Necessary and sufficient conditions for the tail 1/r⁵ with interior 3 to bind

In the continuum in three dimensions, H = −∇² − g v(r) (ħ = 1, mass ½), with v(r) = 3 for r < 1 and v(r) = 1/r⁵ beyond. For angular momenta ℓ = 0, 1, 2, 3, 6, 7 and 15, bound the coupling at which the first bound state appears.

Bounds and their coefficients are rounded outwards (lower bounds down, sufficient couplings up). The table of lower bounds and the errors come from the printed numbers.

With t = ln r and λ = ℓ + ½, a sector binds exactly when some w(t), which stands for √r times the radial function, has ∫(w′² + λ²w²) dt < g∫q w² dt, where q = r²v. Hölder's inequality and the sharp Sobolev inequality on the line then require g^p I(p) ≥ C(2λ)^(2p−1), with I(p) = ∫q^p dt and C = p^p Γ(p)²/((p − 1)^(p−1) Γ(2p)) (Glaser–Martin–Grosse–Thirring). p = 1 is Bargmann's condition.

I(1) = ∫₀¹ 3r dr + ∫₁^∞ dr/r⁴ = 3/2 + 1/3 = 11/6 ≈ 1.83333, so g ≥ 12λ/11
I(5/4) ≈ 1.84596, so g ≥ 1.5790λ^(6/5)
I(3/2) ≈ 1.95427, so g ≥ 1.6337λ^(4/3)
I(2) = ∫₀¹ 9r³ dr + ∫₁^∞ dr/r⁷ = 9/4 + 1/6 = 29/12 ≈ 2.41667, so g ≥ 1.4855λ^(3/2)
I(3) = ∫₀¹ 27r⁵ dr + ∫₁^∞ dr/r¹⁰ = 9/2 + 1/9 = 83/18 ≈ 4.61111, so g ≥ 1.1601λ^(5/3)
I(4) = ∫₀¹ 81r⁷ dr + ∫₁^∞ dr/r¹³ = 81/8 + 1/12 = 245/24 ≈ 10.2083, so g ≥ 0.95995λ^(7/4)
I(6) = ∫₀¹ 729r¹¹ dr + ∫₁^∞ dr/r¹⁹ = 243/4 + 1/18 = 2189/36 ≈ 60.8056, so g ≥ 0.75238λ^(11/6)
p → ∞ is Hardy's bound. q peaks at r = 1, and q ≤ 3 gives g ≥ λ²/3.

The resulting lower bounds on g are:
ℓ | p = 1 | 5/4 | 3/2 | 2 | 3 | 4 | 6 | ∞
0 | 0.545 | 0.687 | 0.648 | 0.525 | 0.365 | 0.285 | 0.211 | 0.0833
1 | 1.63 | 2.56 | 2.80 | 2.72 | 2.28 | 1.95 | 1.58 | 0.750
2 | 2.72 | 4.74 | 5.54 | 5.87 | 5.34 | 4.77 | 4.03 | 2.08
3 | 3.81 | 7.10 | 8.68 | 9.72 | 9.35 | 8.59 | 7.47 | 4.08
6 | 7.09 | 14.9 | 19.8 | 24.6 | 26.2 | 25.4 | 23.2 | 14.0
7 | 8.18 | 17.7 | 23.9 | 30.5 | 33.3 | 32.6 | 30.2 | 18.7
15 | 16.9 | 42.3 | 63.1 | 90.6 | 111 | 116.2 | 114.4 | 80.0

As v never rises, the s wave also needs √g ∫√v dr ≥ π/2 (Calogero–Cohn), and ∫√v dr ≈ 2.39872 gives g ≥ 0.428. Martin's s-wave condition is g² ∫v dr ∫r²v dr ≥ 1. Here ∫v dr = 3 + 1/4 = 13/4 = 3.25 and ∫r²v dr = 1 + 1/2 = 3/2 = 1.5, so g ≥ 0.452.

Any trial w gives a sufficient coupling, the left side's integral over the right's. Calogero's has a kink at r = R, and the Sobolev optimizers are smooth.
ℓ = 0: √min(r/R, R/r) with R = 0.81 gives 1/1.3203, or 0.758. √sech(ln(r/0.75)) gives (3π/8)/1.64585, or 0.716.
ℓ = 1: min(r/R, R/r)^(3/2) with R = 0.85 gives 3/0.86098, or 3.49. √sech(3 ln(r/0.8)) gives (9π/8)/1.20205, or 2.941.
ℓ = 2: min(r/R, R/r)^(5/2) with R = 0.86 gives 5/0.64495, or 7.76. sech(5 ln(r/0.82)/2) gives (20/3)/1.08278, or 6.157.
ℓ = 3: min(r/R, R/r)^(7/2) with R = 0.88 gives 7/0.51844, or 13.6. sech(7 ln(r/0.84)/2) gives (28/3)/0.903708, or 10.328.
ℓ = 6: min(r/R, R/r)^(13/2) with R = 0.91 gives 13/0.32977, or 39.5. sech²(13 ln(r/0.86)/4) gives (104/5)/0.744622, or 27.94.
ℓ = 7: min(r/R, R/r)^(15/2) with R = 0.91 gives 15/0.29466, or 51.0. sech²(15 ln(r/0.87)/4) gives 24/0.676721, or 35.47.
ℓ = 15: min(r/R, R/r)^(31/2) with R = 0.95 gives 31/0.16031, or 194. sech³(31 ln(r/0.9)/6) gives (1984/35)/0.456694, or 124.2.

A validated node count gives the true thresholds, and relative errors are measured from the middle of its interval. The table has them for the better upper bound and for the best finite p above. Its last columns share out the latter's loss, unless that is negligible, between the two inequalities, in the true state (uncertified).
ℓ | between | upper bound's error | p | its error | Hölder's share | Sobolev's
0 | 0.6985 and 0.6986 | 2.5% | 5/4 | 1.7% | 89% | 11%
1 | 2.9180 and 2.9181 | 0.79% | 3/2 | 4.0% | 84% | 16%
2 | 6.1194 and 6.1195 | 0.61% | 2 | 4.1% | 88% | 12%
3 | 10.2322 and 10.2323 | 0.94% | 2 | 5.0% | 85% | 15%
6 | 27.691 and 27.692 | 0.90% | 3 | 5.4% | 87% | 13%
7 | 35.149 and 35.150 | 0.91% | 3 | 5.3% | 86% | 14%
15 | 122.84 and 122.85 | 1.1% | 4 | 5.4% | 84% | 16%